The monomer–dimer gas on a three-dimensional net with coordination 3 and 4

The infinite net has sites A, B, C and D in each cell (r₁,r₂,r₃). The bonds are A–B, A–B(0,−1,0), A–D(1,0,−1), B–C, C–D, C–D(0,1,0), C–D(0,0,−1) and their translates, where a bare letter means cell 0. Dimers cover bonds, no two sharing a site, with activity z = 1. Bound the pressure p = lim (ln Z)/N per site.

Bounds are rounded outwards (lower ones down, upper ones up). Gaps and percentages come from the printed numbers.

By Heilmann–Lieb the matching polynomial's roots are real, with squares x ≤ 4(4 − 1) = 12. So p is the mean of g(x) = ½ ln(1 + x), whose derivatives alternate in sign. By Godsil, ⟨xᵏ⟩ counts closed walks of length 2k on the tree of self-avoiding paths.

From A or B, the paths of 1, 2, … steps number 3, 7, 19, 52, 136, and the closed walks of 2, 4, … steps 3, 3² + 2×2 + 3 = 16, 3³ + 2×3×7 + 2×2² + 3² + 19 = 105, then 777 and 6222.
From C or D, the paths of 1, 2, … steps number 4, 11, 28, 70, 178, and the closed walks of 2, 4, … steps 4, 4² + 2 + 3×3 = 27, 4³ + 2×4×11 + 2² + 3×3² + 28 = 211, then 1770 and 15495.
With three rings of 6 bonds per cell, the mean first departs from that on the tree of all non-reversing paths at k = 6: 96122 − 12×3/4 = 96113.

For k = 0, 1, …, the moments mₖ = ⟨xᵏ⟩ begin 1, 7/2, 43/2, 158, 2547/2, 21717/2, 96113, 1746955/2. The means of (12 − x)xᵏ begin 17/2, 41/2, 100, 1245/2, 8847/2, 34189.

A Gauss, Radau or Lobatto rule replaces the spectrum by a few weighted nodes with the same moments up to order K, fixing none, one or both ends of x's range as nodes. The others are the roots of a polynomial that is orthogonal under the weight which vanishes at those ends. The rule integrates a Hermite interpolant of g, whose remainder has one sign, so rules with a node at 0 give lower bounds and the others upper bounds.
K = 1: Lobatto gives (17/24) g(0) + (7/24) g(12), so p ≥ 0.374.
   Gauss gives g(7/2), so p ≤ 0.753.
K = 2: Radau gives (37/86) g(0) + (49/86) g(43/7), so p ≥ 0.560.
   Radau gives (289/326) g(41/17) + (37/326) g(12) ≈ 0.544 + 0.146, so p ≤ 0.690.
K = 3: Lobatto gives (573/1600) g(0) + 0.5901 g(200/41) + (121/2336) g(12) ≈ 0 + 0.523 + 0.066, so p ≥ 0.589.
   Gauss, from the roots of 37x² − 331x + 363, gives 0.6523 g(1.280) + 0.3477 g(7.666) ≈ 0.2688 + 0.3754, so p ≤ 0.645.
K = 4: Radau, from the roots of 363x² − 4241x + 9665, gives 0.2717 g(0) + 0.5019 g(3.103) + 0.2264 g(8.580) ≈ 0 + 0.354 + 0.256, so p ≥ 0.610.
   Radau, from the roots of 1719x² − 12965x + 11045, gives 0.5734 g(0.9790) + 0.4011 g(6.563) + 0.02549 g(12) ≈ 0.196 + 0.406 + 0.033, so p ≤ 0.635.
K = 5: Lobatto, from the roots of 11045x² − 113727x + 219375, gives 0.2423 g(0) + 0.46718 g(2.571) + 0.27785 g(7.726) + 0.012691 g(12) ≈ 0 + 0.297 + 0.301 + 0.016, so p ≥ 0.614.
   Gauss, from the roots of 1313x³ − 18795x² + 65867x − 33896, gives 0.4541 g(0.6193) + 0.3868 g(4.566) + 0.1591 g(9.129) ≈ 0.1094 + 0.3320 + 0.1842, so p ≤ 0.626.
K = 6: Radau, from the roots of 1784x³ − 30171x² + 143633x − 169433, gives 0.19785 g(0) + 0.38551 g(1.7669) + 0.29702 g(5.6774) + 0.119624 g(9.46767) ≈ 0 + 0.19617 + 0.28198 + 0.14046, so p ≥ 0.6186.
   Radau, from the roots of 318892x³ − 4147863x² + 12852733x − 5553529, gives 0.4142 g(0.5140) + 0.3798 g(3.980) + 0.1998 g(8.513) + 0.006218 g(12) ≈ 0.0859 + 0.3049 + 0.2250 + 0.0080, so p ≤ 0.6238.

Gaps are relative to the last row's midpoint, p ≈ 0.621, and some odd K are skipped.
K | p ≥ | p ≤ | gap/p
6 | 0.6186 | 0.6238 | 0.84%
7 | 0.6195 | 0.6221 | 0.42%
8 | 0.6203 | 0.6216 | 0.21%
10 | 0.62078 | 0.62109 | 0.050%
12 | 0.620888 | 0.620963 | 0.012%
14 | 0.620912 | 0.620933 | 0.0034%
16 | 0.6209191 | 0.6209243 | 0.00084%
These rules and 16 exact moments took 0.9 s. The Mayer series begins 7/4 − 43/8 + 79/3 − 2547/16 ≈ −136.5, with growing terms. Over a range of z, K = 8 gives:
z | p ≥ | p ≤
1/4 | 0.274372 | 0.274380
1/2 | 0.42659 | 0.42674
1 | 0.6203 | 0.6216
2 | 0.8494 | 0.8554
4 | 1.104 | 1.124
10 | 1.466 | 1.520

The covered share of the sites is ρ = ⟨zx/(1 + zx)⟩. Its derivatives in x alternate too, and the rules without the top node are Padé approximants. These are the first few.
ρ ≤ 7z/(2 + 7z) ≤ 0.7778
ρ ≥ 49z/(14 + 86z) = 0.4900
ρ ≤ (259z + 726z²)/(74 + 662z + 726z²) ≤ 0.6738
ρ ≥ (2541z + 14078z²)/(726 + 8482z + 19330z²) ≥ 0.5823
ρ ≤ (9191z + 75106z² + 67792z³)/(2626 + 37590z + 131734z² + 67792z³) ≤ 0.6344
K = 16 gives 0.616935 ≤ ρ ≤ 0.616987. The Bethe approximation, which ignores rings, gives p ≈ 0.620856, and that lies 0.010% of p below the lower bound.